How strongly can an electron–hole liquid bind?

Electrons of charge −1 and principal masses 1, 1 and 20 neutralize holes of charge 1 and principal masses 4, 4 and 12, in three dimensions, with Coulomb forces, in Hartree units. Both are fermions, whose numbers of flavours (spins and valleys, electrons first) are (1, 1), (1, 8), (8, 2), (8, 4) or (12, 4). We bound e, the least energy per hole over all numbers of particles.

The ratios of lower to upper bounds come from the printed numbers, and are rounded up.

Freeze one species, and let the other, with ν flavours and density ρ, move among them. By the Lieb–Thirring inequality its kinetic energy is at least K∫ρ^(5/3), with K = 0.3(6π²/(1.456ν))^(2/3)/m, where the geometric mean mass m is 2.715 for electrons and 5.769 for holes. Each step is rounded to the safe side.

Baxter's inequality bounds the whole Coulomb energy by −pΣ1/Dᵢ, Dᵢ being a moving particle's distance to the nearest frozen one, and p = 3. Add and subtract μ for each moving particle. Minimizing over ρ, the well (p/r − μ)₊ around each frozen particle costs at most w/√μ, with w = (π²/2)(0.6/K)^(3/2)p³. So e ≥ −μ − w/√μ.

Flavours | (1, 1) | (1, 8) | (8, 2) | (8, 4) | (12, 4)
electrons move: K | 1.306 | 1.306 | 0.3267 | 0.3267 | 0.2493
w | 41.50 | 41.50 | 331.7 | 331.7 | 497.5
best μ | 7.55 | 7.55 | 30.2 | 30.2 | 39.6
e ≥ | −22.7 | −22.7 | −90.6 | −90.6 | −119
holes move: K | 0.6150 | 0.1537 | 0.3874 | 0.2440 | 0.2440
w | 128.4 | 1028 | 256.9 | 513.8 | 513.8
best μ | 16.0 | 64.2 | 25.5 | 40.4 | 40.4
e ≥ | −48.1 | −193 | −76.4 | −122 | −122

Thomas–Fermi theory keeps the screening. By Teller's theorem its molecules lie above their separate atoms. For an atom of charge z, any screened potential zχ(br)/r with χ(0) = 1 gives E ≥ −1.6π(0.6/K)^(3/2)z^(5/2)I/√b − z²bJ/2, with I = ∫χ^(5/2)dy/√y and J = ∫χ′²dy. The best b turns that into −cz^(7/3)/K.

χ(y) | I, a Beta function | J | c ≤
(1 − y)², cut at 1 | B(1/2, 6) = 0.7388 | 4/3 | 2.376
(1 − y)⁸, cut at 1 | B(1/2, 21) = 0.3891 | 64/15 | 2.283
(1 + y)^(−2) | B(1/2, 9/2) = 0.8590 | 4/5 | 2.216
(1 + y)^(−7/2) | B(1/2, 33/4) = 0.6265 | 49/32 | 2.229

By the Lieb–Oxford inequality, exchange and correlation gain at most 1.64∫ρ^(4/3). A share x of the kinetic energy caps that at 1.64²/(4xK) for each moving particle. So e ≥ −a/(1 − x) − s/x, which at best is −(√a + √s)², with the atoms' a = 2.216/K and s = 0.6724/K. Finally, split H = (T₁ + θV) + (T₂ + (1 − θ)V) to use both kinetic energies. Bounds −A and −B go with the coupling's square, so e ≥ −θ²A − (1 − θ)²B, or −AB/(A + B) at best.

Flavours | (1, 1) | (1, 8) | (8, 2) | (8, 4) | (12, 4)
electrons move: a | 1.697 | 1.697 | 6.783 | 6.783 | 8.889
s | 0.5149 | 0.5149 | 2.059 | 2.059 | 2.698
e ≥ | −4.09 | −4.09 | −16.4 | −16.4 | −21.4
holes move: a | 3.604 | 14.42 | 5.721 | 9.082 | 9.082
s | 1.094 | 4.375 | 1.736 | 2.756 | 2.756
e ≥ | −8.67 | −34.7 | −13.8 | −21.9 | −21.9
electrons' θ, by Teller | 0.68 | 0.89 | 0.46 | 0.57 | 0.51
e ≥, both, by Baxter | −15.5 | −20.4 | −41.5 | −52.0 | −60.3
e ≥, both, by Teller | −2.78 | −3.66 | −7.50 | −9.38 | −10.9

From above, distant excitons with a spherical 1s orbital and the direction-averaged reduced mass 90/79 give e ≤ −0.5696. Fermi seas at hole density n give tn^(2/3) − un^(1/3), or −u²/(4t) at best.

Flavours | (1, 1) | (1, 8) | (8, 2) | (8, 4) | (12, 4)
t, kinetic | 2.470 | 1.877 | 0.9175 | 0.7334 | 0.6339
u, exchange | 1.686 | 1.232 | 1.109 | 0.9608 | 0.9116
e ≤, seas | −0.287 | −0.202 | −0.335 | −0.314 | −0.327
best lower/best upper | 4.89 | 6.43 | 13.2 | 16.5 | 19.2

So the matter is stable, and its binding is known to within a factor that runs from 4.89 to 19.2.